Density-matrix bounds for NCBO as O–B–C bends, (4e, 4o)

The model geometry is linear, with these bond lengths in Å: B–O 1.20; B–C 1.50; C–N 1.16. From there the angle O–B–C is set to θ = 90°, 105°, 120°, 135°, 150°, 165° and 180°, the two arms turning rigidly. At each point H is the Coulomb Hamiltonian of 4 electrons in the 4 natural orbitals of a ¹A′ CASSCF/cc-pVDZ solution, with 11 inner orbitals (11 a′) kept full. This finite model is defined by its integrals in double precision, and its lower bounds say nothing about the continuum.

Orbitals at 165° (Cs labels; main atomic weights):
1 (a″): π(B–O); O 2p 69%, B 2p 27%
2 (a″): π(C–N); N 2p 50%, C 2p 46%
3 (a″): π*(C–N); N 2p 44%, C 2p 37%
4 (a″): π*(B–O, B–C); B 2p 54%, O 2p 17%, non-valence 10%

E(θ) is H's lowest singlet eigenvalue, in millihartree (mEh) from −191.910 hartree. The correlation energy will mean its depth below the restricted Hartree–Fock solution of H that is reached from Φ, the closed-shell determinant of these orbitals with most weight in that state. How do the lower bounds hold up along this path, and do MP2 or coupled cluster fall below them?

Energy bounds are rounded outwards (lower ones down, upper ones up), and MP2, CCSD and CCSD(T) energies towards E. The bounds' gaps, and the percentages that follow, come from the printed numbers, and are rounded up where marked ≤.

⟨H⟩ is linear in the one- and two-electron density matrices (the moments), so its minimum under conditions that every state obeys is a lower bound, here certified in interval arithmetic. The minimizing moments are called the optimum. With annihilators a, occupations n = a†a and their total N, ⟨B†B⟩ ≥ 0 for any linear combination B of monomials aa (D), a†a† (Q) or a†a (G). For aaa (T1) or a†aa (T2), the three-electron terms cancel in ⟨B†B + BB†⟩ ≥ 0. The moments are spin-invariant, and obey the sum rules ⟨X(N − 4)⟩ = ⟨XS_z⟩ = 0 for X = 1 or a†a.

Full CI gives the trial state Ψ (¹A′), which is numerically exact, so the gaps below are the lower bounds' own slack.
θ | natural occupations | weight of Φ | correlation energy | E ≤
90° | 1.97 1.93 0.07 0.03 | 0.95 | 50.4 | 87.934
105° | 1.96 1.93 0.08 0.03 | 0.95 | 52.5 | 39.882
120° | 1.96 1.93 0.08 0.03 | 0.95 | 53.6 | 2.337
135° | 1.96 1.93 0.08 0.03 | 0.95 | 54.0 | −24.838
150° | 1.96 1.93 0.08 0.04 | 0.94 | 54.1 | −43.297
165° | 1.96 1.93 0.08 0.04 | 0.94 | 54.1 | −54.028
180° | 1.96 1.93 0.08 0.04 | 0.94 | 54.1 | −57.549

Lower bounds, with each gap as a share of the correlation energy:
θ | DQ | DQG | DQG+T1 | DQG+T1+T2
90° | 77.81 (20%) | 87.658 (0.55%) | 87.930 (0.0079%) | 87.933 (≤ 0.0020%)
105° | 28.40 (22%) | 39.586 (0.56%) | 39.877 (0.0095%) | 39.881 (≤ 0.0020%)
120° | −9.81 (23%) | 2.045 (0.54%) | 2.330 (0.013%) | 2.336 (≤ 0.0019%)
135° | −37.28 (23%) | −25.121 (0.52%) | −24.847 (0.017%) | −24.839 (≤ 0.0019%)
150° | −55.84 (23%) | −43.570 (0.50%) | −43.307 (0.018%) | −43.298 (≤ 0.0019%)
165° | −66.60 (23%) | −54.294 (0.49%) | −54.038 (0.018%) | −54.029 (≤ 0.0019%)
180° | −70.13 (23%) | −57.813 (0.49%) | −57.559 (0.018%) | −57.550 (≤ 0.0019%)
mean seconds | 0.02 | 0.04 | 0.04 | 0.1

Next is the DQG optimum, uncertified. An eigenvalue is the least value of a condition's mean square over B with coefficients of norm 1 (– if above −10⁻⁵).
θ | DQG gap | largest difference from Ψ's occupations | T1 eigenvalue | T2 eigenvalue | gap closed by T1
90° | 0.276 | 0.0004 | −0.00087 | −0.0015 | 99%
105° | 0.296 | 0.0005 | −0.00098 | −0.0017 | 98%
120° | 0.292 | 0.0006 | −0.0010 | −0.0017 | 98%
135° | 0.283 | 0.0006 | −0.0010 | −0.0017 | 97%
150° | 0.273 | 0.0006 | −0.00099 | −0.0017 | 96%
165° | 0.266 | 0.0006 | −0.00098 | −0.0016 | 96%
180° | 0.264 | 0.0006 | −0.00098 | −0.0016 | 96%

At 90°, Ψ has the leading weights |2200⟩ 0.950, |2020⟩ 0.031, |0202⟩ 0.0077 (digits are occupations of that point's natural orbitals, in order). The DQG optimum violates T1, for example on orbitals 1 [π(B–O)], 2 [π(C–N)], 3 [π*(C–N)] and 4 [π*(B–O, B–C)]. Take B₁ = a₄↓a₃↑a₁↑ and B₂ = a₄↑a₃↑a₂↓ (braces are anticommutators).
rounded mean of | Ψ | DQG
{B₁†, B₁} = n₁↑n₃↑n₄↓ + (1−n₁↑)(1−n₃↑)(1−n₄↓) = 1 − n₁↑ − n₃↑ − n₄↓ + n₁↑n₃↑ + n₁↑n₄↓ + n₃↑n₄↓ | 0.00379 | 0.00295
{B₂†, B₂} = n₂↓n₃↑n₄↑ + (1−n₂↓)(1−n₃↑)(1−n₄↑) | 0.00012 | 0.00001
{B₁†, B₂} = [n₃↑ + (1−n₃↑)]a†₁↑a†₄↓a₄↑a₂↓ = a†₁↑a†₄↓a₄↑a₂↓ | 0.00056 | 0.00097
In the last column the cross term's size exceeds the Cauchy–Schwarz limit √(0.00295×0.00001) = 0.00017. For B = B₁ − 2B₂, ⟨B†B + BB†⟩ = 0.00295 + 4×0.00001 − 4×0.00097 = −0.00089, against 0.00203 in Ψ. Alone, this 2×2 block gives E ≥ 87.740, closing 30% of the gap.

At 105°, where the DQG gap is largest in mEh, Ψ has the leading weights |2200⟩ 0.947, |2020⟩ 0.029, |0202⟩ 0.0082. The DQG optimum violates T1, for example on orbitals 1 [π(B–O)], 2 [π(C–N)], 3 [π*(C–N)] and 4 [π*(B–O, B–C)]. Take B₁ = a₄↓a₃↑a₁↑ and B₂ = a₄↑a₃↑a₂↓.
rounded mean of | Ψ | DQG
{B₁†, B₁} = n₁↑n₃↑n₄↓ + (1−n₁↑)(1−n₃↑)(1−n₄↓) = 1 − n₁↑ − n₃↑ − n₄↓ + n₁↑n₃↑ + n₁↑n₄↓ + n₃↑n₄↓ | 0.00523 | 0.00412
{B₂†, B₂} = n₂↓n₃↑n₄↑ + (1−n₂↓)(1−n₃↑)(1−n₄↑) | 0.00015 | 0.00001
{B₁†, B₂} = [n₃↑ + (1−n₃↑)]a†₁↑a†₄↓a₄↑a₂↓ = a†₁↑a†₄↓a₄↑a₂↓ | 0.00074 | 0.00121
In the last column the cross term's size exceeds the Cauchy–Schwarz limit √(0.00412×0.00001) = 0.00020. For B = B₁ − 3B₂, ⟨B†B + BB†⟩ = 0.00412 + 9×0.00001 − 6×0.00121 = −0.00305, against 0.00214 in Ψ. Alone, this 2×2 block gives E ≥ 39.675, closing 30% of the gap.

At 165°, Ψ has the leading weights |2200⟩ 0.945, |2020⟩ 0.029, |0202⟩ 0.0097. The DQG optimum violates T1, for example on orbitals 1 [π(B–O)], 2 [π(C–N)], 3 [π*(C–N)] and 4 [π*(B–O, B–C)]. Take B₁ = a₄↓a₃↑a₁↑ and B₂ = a₄↑a₃↑a₂↓.
rounded mean of | Ψ | DQG
{B₁†, B₁} = n₁↑n₃↑n₄↓ + (1−n₁↑)(1−n₃↑)(1−n₄↓) = 1 − n₁↑ − n₃↑ − n₄↓ + n₁↑n₃↑ + n₁↑n₄↓ + n₃↑n₄↓ | 0.00577 | 0.00470
{B₂†, B₂} = n₂↓n₃↑n₄↑ + (1−n₂↓)(1−n₃↑)(1−n₄↑) | 0.00015 | 0.00001
{B₁†, B₂} = [n₃↑ + (1−n₃↑)]a†₁↑a†₄↓a₄↑a₂↓ = a†₁↑a†₄↓a₄↑a₂↓ | −0.00083 | −0.00131
In the last column the cross term's size exceeds the Cauchy–Schwarz limit √(0.00470×0.00001) = 0.00022. For B = B₁ + 3B₂, ⟨B†B + BB†⟩ = 0.00470 + 9×0.00001 − 6×0.00131 = −0.00307, against 0.00214 in Ψ. Alone, this 2×2 block gives E ≥ −54.217, closing 29% of the gap.

MP2, CCSD (iterated from the CISD amplitudes) and CCSD(T) are floating-point values for the same H, on the restricted Hartree–Fock solution that Φ relaxes to.
θ | HOMO–LUMO gap (hartree) | MP2 | CCSD | CCSD(T)
90° | 0.71 | 108.5 | 88.020 | 87.959
105° | 0.70 | 61.6 | 39.969 | 39.906
120° | 0.69 | 24.5 | 2.420 | 2.359
135° | 0.69 | −2.5 | −24.761 | −24.819
150° | 0.69 | −20.8 | −43.224 | −43.280
165° | 0.69 | −31.6 | −53.957 | −54.011
180° | 0.69 | −35.1 | −57.478 | −57.532
All the values shown lie above the upper bounds, and so above E.

One point's lower bound and another's upper bound enclose E(90°) − E(180°), which the trial energies put at 145.483.
conditions | at least | at most | width over that
DQG | 87.658 − (−57.549) = 145.207 | 87.934 − (−57.813) = 145.747 | 0.37%
DQG+T1 | 87.930 − (−57.549) = 145.479 | 87.934 − (−57.559) = 145.493 | 0.0096%
DQG+T1+T2 | 87.933 − (−57.549) = 145.482 | 87.934 − (−57.550) = 145.484 | 0.0014%
DQG proves that 180° is the lowest of these points in this orbital space, whereas DQ cannot rule out 165°.